A strict-correlation bound on the ground state of seven electrons hopping on 8 sites in a row

A finite lattice model has seven spin-½ electrons, at most two per site. The sites are at A 0, B 1, C 2, D 3, E 4, F 5, G 6, H 7. The Coulomb pair energy 60/r is rounded to w = 60, 30, 20, 15, 12, 10, 9 at distances r = 1, 2, 3, 4, 5, 6, 7. A pair on one site has w = 120. An attraction −w to B (−120 on the site itself) gives the rounded site energies v = A −60, B −120, C −60, D −30, E −20, F −15, G −12, H −10. With n_i counting the particles on site i, the Hamiltonian is Ĥ = T + Σ v_i n_i + W, where W is the total repulsion and T hops with amplitude −t = −5 along the bonds AB, BC, CD, DE, EF, FG, GH. E₀ is its lowest eigenvalue.

Bounds are rounded outwards (lower ones down, upper ones up). Gaps come from the printed numbers.

The pair energies are
    A   B   C   D   E   F   G   H
A 120  60  30  20  15  12  10   9
B     120  60  30  20  15  12  10
C         120  60  30  20  15  12
D             120  60  30  20  15
E                 120  60  30  20
F                     120  60  30
G                         120  60
H                             120

Upper bounds. Without hopping, the best configuration (list of occupied sites) is ABBDEGH, with repulsion 643 and site energy −372, so E₀ ≤ 271. A trial vector from diagonalizing 3920 states of least |S_z| gives E₀ ≤ 256.70, with ⟨n⟩ = A 1.02, B 1.86, C 0.31, D 0.81, E 0.71, F 0.35, G 0.92, H 1.03 (rounding makes them total 7.01). Gaps are relative to the 14.30 that hopping gains.

Lower bounds. For any potential u, Ĥ = (T + Σ (v_i + u_i) n_i) + (W − Σ u_i n_i). The first part describes free fermions, and is at least the sum of its lowest filled levels, which are rounded down here. The second is classical, and is at least its minimum over the 1016 configurations.
1. Take u = 0. The filled levels sum to −2·120.83 − 2·60.59 − 2·59.43 − 31.62 = −513.32. The classical minimum is 590, at ABCDFGH (tied with ABCEFGH). So E₀ ≥ 76.68 (gap 1259%).
2. Take u = −v, which leaves bare hopping. The filled levels sum to −2·9.40 − 2·7.67 − 2·5.00 − 1.74 = −45.88. The classical minimum is 643 − 372 = 271, at ABBDEGH. So E₀ ≥ 225.12 (gap 221%).
3. Take the mean field of the trial occupations, Σ_{j≠i} w_ij ⟨n_j⟩ + 60⟨n_i⟩, rounded and shifted: u = (47, 71, 79, 45, 37, 35, 28, 0). The filled levels sum to −2·50.04 − 2·12.34 − 2·10.96 + 8.39 = −138.29. The classical minimum is 590 − 305 = 285, at ABCDFGH. So E₀ ≥ 146.71 (gap 769%).
4. Maximize over u, which is Kohn–Sham theory with the strictly correlated functional, and round: u = (50, 103, 56, 24, 18, 12, 3, 0). The filled levels sum to −2·20.95 − 2·15.75 − 2·11.93 − 8.36 = −105.62. The classical minimum is 675 − 333 = 342, at ABBCEGH (tied with ABBDEGH and ABCDFGH). So E₀ ≥ 236.38 (gap 142%).

Before u is rounded, mixtures of the free ground states and of the classical minima share one density, A 1.00, B 1.55, C 0.51, D 0.94, E 0.55, F 0.45, G 1.00, H 1.00 (uncertified). The determinant of the filled levels is itself a trial state, with energy at most 325.4, which is worse than not hopping at all. The gap of 20.32 has two sources: the trial vector lies 15.05 above step 4's sum of levels and 5.27 above its classical minimum. Eight of the vector's likeliest configurations are
configuration | repulsion W | Σu | W − Σu above its minimum | probability
ABBDEGH | 643 | 301 | 0 | 0.409
ABBDFGH | 640 | 295 | 3 | 0.199
ABBCEGH | 675 | 333 | 0 | 0.132
ABCDEGH | 598 | 254 | 2 | 0.060
ABCDFGH | 590 | 248 | 0 | 0.046
ABBDEFH | 661 | 310 | 9 | 0.029
ABBCEFH | 688 | 342 | 4 | 0.015
ABBCFGH | 692 | 327 | 23 | 0.015

Changing the hopping, with u optimized anew and each gap relative to that hopping's gain:
t | E₀ ≥, with u = 0 | E₀ ≥, best u | E₀ ≤ | gap
1 | 79.8 | 265.80 | 269.90 | 373%
3 | 78.8 | 252.09 | 264.48 | 190%
5 | 76.6 | 236.38 | 256.70 | 142%
10 | 67.3 | 195.13 | 230.87 | 89%
30 | −28.3 | 19.60 | 87.74 | 37%
100 | −634.0 | −607.36 | −519.37 | 11%